A sum of squares for two coupled anharmonic coordinates

(a) A particle in two dimensions has H = −∇² + V with V = x⁴/2 + x²y²/4 + 4y⁴ − xy + y² (ħ²/2m = 1). E₀ is its lowest energy. Enclose E₀ between a sum of squares and a Gaussian.
(b) As in (a), with V = x⁴/2 + x²y²/4 + 4y⁴ − 2xy + y².
(c) As in (a), with V = x⁴/2 + x²y²/4 + 4y⁴ − 4xy + y².

Bounds are rounded outwards (lower ones down, upper ones up). Gaps and percentages come from the rounded numbers as printed.

(a) For any real vector field W, H = ΣAᵢ†Aᵢ + U with Aᵢ = ∂ᵢ + Wᵢ and U = V + div W − |W|². So E₀ ≥ min U.

W = (x, y) has div W = 2 and |W|² = x² + y², so
  U = x⁴/2 + x²y²/4 + 4y⁴ − x² − xy + 2
    = (1/2)(x² − 3y²/4 − 1)² + (119/32)(y² − 12/119)² + (xy − 1/2)² + 577/476
and E₀ ≥ 577/476 > 1.21.

W = (x/2, 3y/2) has div W = 2 and |W|² = x²/4 + 9y²/4, so
  U = x⁴/2 + x²y²/4 + 4y⁴ − x²/4 − xy − 5y²/4 + 2
    = (1/2)(x² − 3y²/4 − 1/4)² + (119/32)(y² − 23/119)² + (xy − 1/2)² + 188/119
and E₀ ≥ 188/119 > 1.57.

W = (4x/5 − y/5, 9y/5 − x/5) has div W = 13/5 and |W|² = 17x²/25 − 26xy/25 + 82y²/25, so
  U = x⁴/2 + x²y²/4 + 4y⁴ − 17x²/25 + xy/25 − 57y²/25 + 13/5
    = (1/2)(x² + y²/5 − 17/25)² + (199/50)(y² − 268/995)² + (1/20)(xy + 2/5)² + 20617/9950
and E₀ ≥ 20617/9950 > 2.07.

Upper bound. Let ψ² be Gaussian with covariance C = [[α, κ], [κ, β]] and mean 0, so that its kinetic energy is tr C⁻¹/4. Here ⟨V⟩ = 3α²/2 + αβ/4 + κ²/2 + 12β² − κ + β. With α = 2/5, β = 1/5 and κ = 0, E₀ ≤ (5/8 + 5/4) + (6/25 + 1/50 + 12/25 + 1/5) = 563/200 < 2.82.

So 2.07 ≤ E₀ ≤ 2.82, a gap of 27% of the zero-point energy (2.78). Numerically (uncertified) E₀ ≈ 2.755. On the same scale the lower bounds 1.21, 1.57 and 2.07 miss it by 56%, 43% and 25%, and the upper by 2.3%.

(b) W = (x, y) has div W = 2 and |W|² = x² + y², so
  U = x⁴/2 + x²y²/4 + 4y⁴ − x² − 2xy + 2
    = (1/2)(x² − 7y²/4 − 1)² + (79/32)(y² − 28/79)² + 2(xy − 1/2)² + 109/158
and E₀ ≥ 109/158 > 0.68.

W = (x/2, 3y/2) has div W = 2 and |W|² = x²/4 + 9y²/4, so
  U = x⁴/2 + x²y²/4 + 4y⁴ − x²/4 − 2xy − 5y²/4 + 2
    = (1/2)(x² − 3y²/4 − 3/4)² + (119/32)(y² − 37/119)² + (xy − 1/2)² + (1/2)(x − y)² + 132/119
and E₀ ≥ 132/119 > 1.10.

W = (4x/5 − 2y/5, 9y/5 − 2x/5) has div W = 13/5 and |W|² = 4x²/5 − 52xy/25 + 17y²/5, so
  U = x⁴/2 + x²y²/4 + 4y⁴ − 4x²/5 + 2xy/25 − 12y²/5 + 13/5
    = (1/2)(x² − 4/5)² + 4(y² − 3/10)² + (1/4)(xy + 4/25)² + 1196/625
and E₀ ≥ 1196/625 > 1.91.

Upper bound. Here ⟨V⟩ = 3α²/2 + αβ/4 + κ²/2 + 12β² − 2κ + β. With α = 2/5, β = 1/5 and κ = 1/25, E₀ ≤ (125/196 + 125/98) + (6/25 + 13/625 + 12/25 − 2/25 + 1/5) < 2.78.

So 1.91 ≤ E₀ ≤ 2.78, a gap of 30% of the zero-point energy (2.89). Numerically (uncertified) E₀ ≈ 2.714. On the same scale the lower bounds 0.68, 1.10 and 1.91 miss it by 70%, 56% and 28%, and the upper by 2.3%.

(c) W = (x/2, y/2) has div W = 1 and |W|² = x²/4 + y²/4, so
  U = x⁴/2 + x²y²/4 + 4y⁴ − x²/4 − 4xy + 3y²/4 + 1
    = (1/2)(x² − 5y²/4 − 3/4)² + (103/32)(y² − 35/103)² + (3/2)(xy − 2/3)² + (1/2)(x − 2y)² − 395/1236
and E₀ ≥ −395/1236 > −0.32.

W = (5x/6 − 2y/3, 2y − 2x/3) has div W = 17/6 and |W|² = 41x²/36 − 34xy/9 + 40y²/9, so
  U = x⁴/2 + x²y²/4 + 4y⁴ − 41x²/36 − 2xy/9 − 31y²/9 + 17/6
    = (1/2)(x² − 41/36)² + 4(y² − 31/72)² + (1/4)(xy − 4/9)² + 3613/2592
and E₀ ≥ 3613/2592 > 1.39.

Upper bound. Here ⟨V⟩ = 3α²/2 + αβ/4 + κ²/2 + 12β² − 4κ + β. With α = 1/2, β = 1/4 and κ = 1/8, E₀ ≤ (4/7 + 8/7) + (3/8 + 5/128 + 3/4 − 1/2 + 1/4) = 2355/896 < 2.63.

So 1.39 ≤ E₀ ≤ 2.63, a gap of 36% of the zero-point energy (3.49). Numerically (uncertified) E₀ ≈ 2.530. On the same scale the lower bounds −0.32 and 1.39 miss it by 82% and 33%, and the upper by 2.9%.